The one-dimensional soft-Coulomb model of [He–H–H–H–H]²⁺

Four electrons on a continuous line repel by w(r) = 1/√(r² + 1), in atomic units. Fixed nuclei of charges 2, 1, 1, 1 and 1 at x = −4.75, −0.75, 1.25, 3.25 and 4.75 attract each with v(x) = −2/√((x + 4.75)² + 1) − 1/√((x + 0.75)² + 1) − 1/√((x − 1.25)² + 1) − 1/√((x − 3.25)² + 1) − 1/√((x − 4.75)² + 1). E is the lowest singlet, and E′ the lowest triplet. Nuclear repulsion is not included.

Bounds, including those on v and orbital energies, are rounded outwards (lower ones down, upper ones up). Gaps come from the printed numbers.

Cutting the line at ±12 with Neumann conditions can only lower E, and v ≥ −0.563 outside. With one, two, three or four electrons out there, their repulsion dropped and the rest bounded as below, the energy is at least −5.997 − 0.563 = −6.560, −4.340 − 2 × 0.563 = −5.466, −2.345 − 3 × 0.563 = −4.034 or −4 × 0.563 = −2.252. So a lower bound for |x| < 12 holds on the whole line, up to −6.560.

At the nuclei, v(−4.75) = −2 − 1/√17 − 1/√37 − 1/√65 − 1/√91.25 = −2.636, v(−0.75) = −2/√17 − 1 − 1/√5 − 1/√17 − 1/√31.25 = −2.354, v(1.25) = −2/√37 − 1/√5 − 1 − 1/√5 − 1/√13.25 = −2.498, v(3.25) = −2/√65 − 1/√17 − 1/√5 − 1 − 1/√3.25 = −2.493 and v(4.75) = −2/√91.25 − 1/√31.25 − 1/√13.25 − 1/√3.25 − 1 = −2.218. Inside the cuts, orbitals 1 to 6 have energies of at least −2.345, −2.164, −2.091, −1.800, −1.517, −1.300. Dropping w gives E ≥ −2 × 2.345 − 2 × 2.164 = −9.018.

A preliminary trial state gives E ≤ −7.15. Bazley's inequality w ≥ P[P(w + c)⁻¹P]⁻¹P − c holds for any projection P and shift c > 0. If P keeps the orbital products with energy under the cutoff −7.15 + 6c, all others stay at or above −7.15, and a finite matrix gives the bound. Projected singly, the pairs in the orbitals (1,1,2,2), even or odd under exchange, would trade means for harmonic means:
pair | number | ⟨w⟩ | 1/⟨1/(w + 0.02)⟩ − 0.02
(1,1) even | 1 | 0.604 | 0.493
(1,2) odd | 3 | 0.224 − 0.028 ≈ 0.196 | 0.171
(1,2) even | 1 | 0.224 + 0.028 ≈ 0.252 | 0.184
(2,2) even | 1 | 0.581 | 0.379
First order is about −9.018 + 0.604 + 3 × 0.196 + 0.252 + 0.581 ≈ −6.993. The cutoff −7.03 keeps 137 singlets and gives −7.171. The best trial state's main configurations in the first eight orbitals have these uncertified weights.
orbitals | energy | in that matrix's lowest state | in the best trial state
(1,1,2,2) | −2 × 2.345 − 2 × 2.164 = −9.018 | 0.7419 | 0.7251
(1,2,2,3) | −2.345 − 2 × 2.164 − 2.091 = −8.764 | 0.0596 | 0.0563
(1,1,3,3) | −2 × 2.345 − 2 × 2.091 = −8.872 | 0.0394 | 0.0440
(1,2,2,4) | −2.345 − 2 × 2.164 − 1.800 = −8.473 | 0.0432 | 0.0437
(2,2,3,3) | −2 × 2.164 − 2 × 2.091 = −8.510 | 0.0213 | 0.0206
(1,1,2,6) | −2 × 2.345 − 2.164 − 1.300 = −8.154 | 0.0159 | 0.0171
(1,2,3,4) | −2.345 − 2.164 − 2.091 − 1.800 = −8.400 | 0.0123 | 0.0147
all others | – | 0.0664 | 0.0785

Rayleigh–Ritz with walls at ±12 gives upper bounds, and gaps are relative to w's effect, 1.86.
c | cutoff | Neumann states | lower | upper | gap | time
0.02 | −7.03 | 137 | −7.171 | −7.157 | 0.75% | 70 ms
0.15 | −6.25 | 380 | −7.1645 | −7.1599 | 0.25% | 0.14 s
0.3 | −5.35 | 967 | −7.1624 | −7.1604 | 0.11% | 0.56 s
So −7.1624 ≤ E ≤ −7.1604. Removing electrons in turn (the least spin is lowest, by Lieb–Mattis) leaves [He–H–H–H–H]³⁺ in [−5.99654, −5.99639], costing 1.16386 to 1.16601, then [He–H–H–H–H]⁴⁺ in [−4.33978, −4.33977], costing 1.65661 to 1.65677, then [He–H–H–H–H]⁵⁺ in [−2.34456, −2.34455], costing 1.99521 to 1.99523.

The same method encloses the other state.
state | bound without w (inside the cuts) | main orbitals and weight | lower | upper | minus E
lowest triplet | −8.945 | (1,1,2,3), 77% | −7.1162 | −7.1147 | [0.0442, 0.0477]

Moving the five nuclei gives:
spacings | nuclear repulsion | that plus E | E′ − E (≥ 0 by Lieb–Mattis)
3, 1, 1, 0.5 | 5.5495 | [−3.4071, −3.4035] | [0.1586, 0.1660]
3.5, 1.5, 1.5, 1 | 4.2568 | [−3.6732, −3.6707] | [0.0735, 0.0804]
4, 2, 2, 1.5 | 3.41658 | [−3.7459, −3.7438] | [0.0442, 0.0477]
4.5, 2.5, 2.5, 2 | 2.8438 | [−3.7449, −3.7401] | [0.0332, 0.0424]
5.5, 3.5, 3.5, 3 | 2.1255 | [−3.690, −3.678] | [0, 0.021]
So along this path the total has a local minimum between (3.5, 1.5, 1.5, 1) and (5.5, 3.5, 3.5, 3).